An exciton in a spherical nanocrystal

An electron (1) and a hole (2) have the mass ratio m₂/m₁ = 4. In excitonic units, without image forces, H = −0.4∇₁² − 0.1∇₂² − 1/r₁₂, in the continuum ball r < 0.5, with ψ = 0 at its wall. Enclose E, the lowest L = 0 level.

Bounds are rounded outwards (lower ones, floors and orbital energies down, and upper ones and Ritz values up). Gaps and differences come from the printed numbers.

With T₁ and T₂ the kinetic terms, 0.2T₁ + 0.01T₂ − 1/r₁₂ is hydrogen-like with 1/μ = 0.162, so it's at least −μ/2 ≥ −3.09. The rest, with 0.8T₁ and 0.99T₂, has independent particles. Their orbitals, bounded by local energies and named as in hydrogen, put floors under the first levels. The last column is an estimate from above, from the largest basis below.
level | orbitals | their energies | floor | Ritz value
1 | 1s 1s | 12.63, 3.90 | 13.44 | 16.00
2 | 1s 2s | 12.63, 15.63 | 25.17 | 27.93
3 | 2p 2p | 25.84, 7.99 | 30.74 | 36.52
4 | 1s 3s | 12.63, 35.17 | 44.71 | 47.65
5 | 2p 3p | 25.84, 23.63 | 46.38 | 52.45
Given a floor ρ under level 2, Temple's inequality is E ≥ ⟨H⟩ − variance/(ρ − ⟨H⟩) for ⟨H⟩ < ρ. Lehmann's method optimizes it, and can use any later floor that exceeds the previous level's Ritz value, as at levels 2, 3 and 4.

Let x₁, x₂ and x₁₂ be the distances in units of the radius. Trial functions are (1 − x₁)(1 − x₂) times a polynomial Q in them.
Q = 1 has, in the unit ball, ⟨−½∇₁²⟩ = 5, ⟨−½∇₂²⟩ = 5 and ⟨1/x₁₂⟩ = 25/14. In H these count 3.2, 0.8 and −2 times. So ⟨H⟩ ≈ 16.000 + 4.000 − 3.571, and E ≤ 16.43. With variance 61.39, Temple subtracts 61.39/8.741: E ≥ 9.40, which is weaker than level 1's floor.
Q = 5 + x₁ − 2x₁₂ has ⟨−½∇₁²⟩ = 39677/7870, ⟨−½∇₂²⟩ = 20042/3935 and ⟨1/x₁₂⟩ = 47359/23610. So ⟨H⟩ ≈ 16.133 + 4.075 − 4.012, and E ≤ 16.20. With variance 32.78, Temple subtracts 32.78/8.974: E ≥ 12.54, which is weaker than level 1's floor.
Q = 18 + 22x₁ + 17x₂ − 12x₁₂ − 16x₁² − 4x₁x₂ − 19x₂² − 2x₁x₁₂ + 4x₂x₁₂ + 3x₁₂² has ⟨−½∇₁²⟩ ≈ 4.97193, ⟨−½∇₂²⟩ ≈ 5.00709 and ⟨1/x₁₂⟩ ≈ 1.95691. So ⟨H⟩ ≈ 15.910 + 4.006 − 3.914, and E ≤ 16.01. With variance 0.8280, Temple subtracts 0.8280/9.168: E ≥ 15.91.

All Q up to a given degree, with gaps relative to ⟨1/r₁₂⟩ ≈ 3.92:
degree | functions | level whose floor is used | Lehmann lower | Ritz upper | relative gap | seconds, given the integrals
0 | 1 | 2 | 9.4 | 16.43 | 1.8 | 0.006
1 | 4 | 2 | 13.3 | 16.19 | 0.74 | 0.02
2 | 10 | 2 | 15.958 | 16.0013 | 0.011 | 0.02
3 | 20 | 4 | 15.9941 | 15.99853 | 0.0011 | 0.01
4 | 35 | 4 | 15.99789 | 15.998062 | 4.4e-5 | 0.02
5 | 56 | 4 | 15.998014 | 15.9980471 | 8.4e-6 | 0.02
7 | 120 | 4 | 15.9980415 | 15.99804529 | 9.7e-7 | 0.04
9 | 220 | 4 | 15.99804455 | 15.99804520 | 1.7e-7 | 0.08
The first of these printed bounds to beat the floor 13.44 is at degree 2.

At degree 5, keeping only some powers of x₁₂, with the best Ritz value standing for E:
powers | functions | Lehmann | Ritz | E − Lehmann | Ritz − E
0 only | 21 | 15.69 | 16.12 | 0.31 | 0.12
0, 2, 4 | 34 | 15.86 | 16.014 | 0.14 | 0.016
0, 1 | 36 | 15.972 | 16.0026 | 0.026 | 0.0046

The best function's kinetic energies are 15.91 and 4.015 (uncertified). First-order theory gives π²/0.5 − 1.78607/0.5 ≈ 16.167, which misses a correlation energy of 0.17. As the radius varies:
radius | lower | upper
0.3 | 48.7134 | 48.7135
0.4 | 26.2107 | 26.2108
0.5 | 15.9980 | 15.9981
0.6 | 10.5594 | 10.5595